The best shape of cluster for the Hubbard model on the cubic lattice of linked octahedra at n = 5/4

Spin-½ electrons move on an infinite three-dimensional lattice with sites A, B, C, D, E and F in each cell. Each cell's bonds, with the far end's cell offset in brackets, are of two types:
  α: A–B, A–C, A–E, A–F, B–C, B–D, B–F, C–D, C–E, D–E, D–F, E–F
  β: A–D(1,0,0), B–E(0,1,0), C–F(0,0,1)
Each site has five bonds.

  H = −Σ_bonds t T_ij + Σ_sites U d_i,

with T_ij = Σ_σ (c†_iσ c_jσ + h.c.), n_i = n_i↑ + n_i↓ and d_i = n_i↑ n_i↓. Here t = 1 and U = 8. There are n = 5/4 electrons per site, or 15/2 per cell, and e is the ground-state energy per site.

Which of these clusters of seven sites gives the highest lower bound on e? Sites are named by position, so B100 is site B of cell (1,0,0).
  (a) A000 B000 A010 B010 E010 E020 D100
  (b) A001 B001 C010 C011 E011 F011 F012
  (c) A001 B001 D001 C010 B011 E011 F011
  (d) A000 B000 C000 A001 D001 F001 E010
  (e) A000 B000 C000 D000 A100 B100 D100
  (f) A000 B000 C000 D000 B001 F001 E010
  (g) A000 B000 C000 D000 E000 A001 F001
  (h) A000 B000 C000 D000 E000 F001 E010
  (i) A000 B000 C000 D000 E000 F000 F001

Bounds are rounded outwards (lower ones down, upper ones up). Gaps come from the printed numbers.

Averaging a ground state over the lattice's symmetries keeps its energy and gives equivalent terms equal means. All sites are equivalent. So if a cluster operator h has the same total coefficient, for each type of term, as one cell of H − μ Σ n_i, then 6e − 7.5μ = ⟨h⟩, which is at least the lowest level λ of h over all sectors of particle number and Sᶻ. Each bound has its own best μ, and a cluster's means refer to a mixture of the lowest states of h with the right density. A cell has twelve α bonds and three β bonds, so with the sites numbered as listed, equal weights are:
cluster | bonds | shape | weight of a bond (α, β) | of a site
(a) | α 12 34 35, β 17 25 46 | path | 4, 1 | 6/7
(b) | α 12 45 56, β 25 36 47 | tree | 4, 1 | 6/7
(c) | α 12 23 57 67, β 26 47 | tree | 3, 3/2 | 6/7
(d) | α 12 13 23 46 56, β 27 36 | triangle, four dangling sites | 12/5, 3/2 | 6/7
(e) | α 12 13 23 24 34 56 67, β 17 | two triangles, three dangling sites | 12/7, 3 | 6/7
(f) | α 12 13 23 24 34 56, β 27 36 | two triangles, three dangling sites | 2, 3/2 | 6/7
(g) | α 12 13 15 23 24 34 35 45 67, β 37 | four triangles, two dangling sites | 4/3, 3 | 6/7
(h) | α 12 13 15 23 24 34 35 45, β 27 36 | four triangles, two dangling sites | 3/2, 3/2 | 6/7
(i) | α 12 13 15 16 23 24 26 34 35 45 46 56, β 37 | eight triangles, one dangling site | 1, 3 | 6/7

Upper bounds come from trial states. Uncorrelated sites, filled at random so as to minimize just the on-site terms, have energy 2. A Hartree–Fock state in a doubled cell (local spins up to 0.38, a net spin of 0.14 per site, densities that differ by up to 0.13 on equivalent sites) gives e ≤ 1.1637. Separate rods holding 13/15 of the bonds, in matrix-product states of bond dimension 120, give e ≤ 1.0780. A gap is the distance from a lower bound to 1.0780, relative to the energy 2 − 1.0780 = 0.9220 gained over the uncorrelated sites.

Each bound is at its best μ. N lists the particle numbers in one optimal mixture, with uncertified probabilities.
cluster | equal weights | optimized weights | gap | N | seconds
(a) | −0.5952 | −0.3008 | 150% | 8 (0.25), 9 (0.75) | 2
(b) | −0.5730 | −0.1367 | 132% | 8 (0.25), 9 (0.75) | 3
(c) | −0.2794 | −0.1085 | 129% | 8 (0.25), 9 (0.75) | 1
(d) | 0.1091 | 0.4151 | 72% | 8 (0.25), 9 (0.75) | 1
(e) | 0.2354 | 0.4906 | 64% | 8 (0.249), 9 (0.750), others (0.001) | 2
(f) | 0.3182 | 0.5373 | 59% | 8 (0.25), 9 (0.75) | 2
(g) | 0.4264 | 0.6209 | 50% | 8 (0.25), 9 (0.75) | 1
(h) | 0.5701 | 0.6688 | 44% | 8 (0.25), 9 (0.75) | 1
(i) | 0.5838 | 0.7044 | 41% | 8 (0.25), 9 (0.75) | 1

Cluster (i) is best either way. Here a cluster with more bonds always gives the better optimized bound. Reweighting helps (b) most, by 0.4363.

The weights of (a), at μ = 7.41, round to
  h = −0.87 T_12 − 5.34 T_34 − 5.79 T_35 − 0.14 T_17 − 1.75 T_25 − 1.11 T_46 + 1.53 d_1 + 3.36 d_2 + 20.56 d_3 + 9.99 d_4 + 11.77 d_5 + 0.66 d_6 + 0.13 d_7 − 1.45 n_1 − 3.24 n_2 − 19.59 n_3 − 8.88 n_4 − 10.54 n_5 − 0.64 n_6 − 0.12 n_7.
With 0, 1, 2, … electrons the lowest levels are about 0.00, −24.00, −40.32, −48.55, −53.07, −55.12, −56.79, −57.19, −57.379, −57.380, −57.30, −56.65, −55.43, −50.00, −40.92. The proved minimum gives e ≥ [−57.3802 + 7.41 × 7.5]/6 ≥ −0.3009. A separate certificate, not shown, has less rounded coefficients, and its own minimum over all particle numbers gives −0.3008.

The weights of (h), at μ = 6.85, round to
  h = −3.03(T_12 + T_24)/2 − 3.26(T_13 + T_34)/2 − 1.67(T_15 + T_45)/2 − 2.48 T_23 − 1.56 T_35 − 1.78 T_27 − 1.22 T_36 + 8.1(d_1 + d_4)/2 + 14.45 d_2 + 15.3 d_3 + 3.56 d_5 + 2.33 d_6 + 4.26 d_7 − 5.95(n_1 + n_4)/2 − 12.72 n_2 − 13.73 n_3 − 3 n_5 − 1.74 n_6 − 3.96 n_7.
The levels are about 0.00, −16.79, −30.26, −35.75, −40.23, −42.93, −45.13, −46.88, −47.359, −47.364, −46.76, −45.26, −42.81, −39.14, −34.20. The proved minimum gives e ≥ [−47.3638 + 6.85 × 7.5]/6 ≥ 0.6685. A separate certificate with less rounded coefficients gives 0.6688.

For (i), at μ = 6.68, h is the sum over rows of the coefficient times the average of the operators.
operators | equal share | mean at equal shares (uncertified) | optimized coefficient, rounded
T_ij on α bonds, total −12:
  T_12, T_15, T_24, T_45 | 1/3 | 0.62 | −3.24
  T_13, T_23, T_34, T_35 | 1/3 | 0.40 | −5.99
  T_16, T_26, T_46, T_56 | 1/3 | 0.43 | −2.77
d_i, total 48:
  d_1, d_2, d_4, d_5 | 4/7 | 0.35 | 16.73
  d_3 | 1/7 | 0.21 | 20.74
  d_6 | 1/7 | 0.22 | 1.86
  d_7 | 1/7 | 0.22 | 8.67
n_i, total −40.08:
  n_1, n_2, n_4, n_5 | 4/7 | 1.33 | −12.04
  n_3 | 1/7 | 1.09 | −18.43
  n_6 | 1/7 | 1.21 | −1.61
  n_7 | 1/7 | 1.14 | −8
The terms that leave no choice add −3 T_37.
The levels are about 0.00, −19.79, −29.91, −35.46, −39.68, −42.18, −44.71, −45.64, −45.872, −45.874, −45.22, −43.16, −40.62, −37.83, −32.16. The proved minimum gives e ≥ [−45.8738 + 6.68 × 7.5]/6 ≥ 0.7043. A separate certificate with less rounded coefficients gives 0.7044. Equal weights let ⟨n_1⟩ exceed ⟨n_3⟩ by 0.24, and the optimum brings both to about 1.25.

The gap 0.3736 of (i) splits among the terms of H by the difference of their uncertified means:
term | coefficient per site | mean in the bound | in the best trial state | part of the gap
T_ij on α bonds | −2 | 0.517 | 0.495 | 0.044
T_ij on β bonds | −0.5 | 1.097 | 0.229 | 0.434
d_i | 8 | 0.286 | 0.273 | −0.104

Two shapes can share H, each adding its own λ. Pairing (i) with (a), (b), (c), (d), (e), (f), (g) or (h) gains nothing at this precision.

Result: 0.7044 ≤ e ≤ 1.0780, a gap of 41%. The lower bound comes from the separate certificate for cluster (i). The best mean-field energy found, 1.1637, is too high by 0.0857 to 0.4593.

With U tripled, the optimized bounds become (a) 4.2906, (b) 4.3877, (c) 4.4116, (d) 4.6731, (e) 4.7400, (f) 4.8036, (g) 4.8884, (h) 4.9066 and (i) 4.9411, so the lead is unchanged.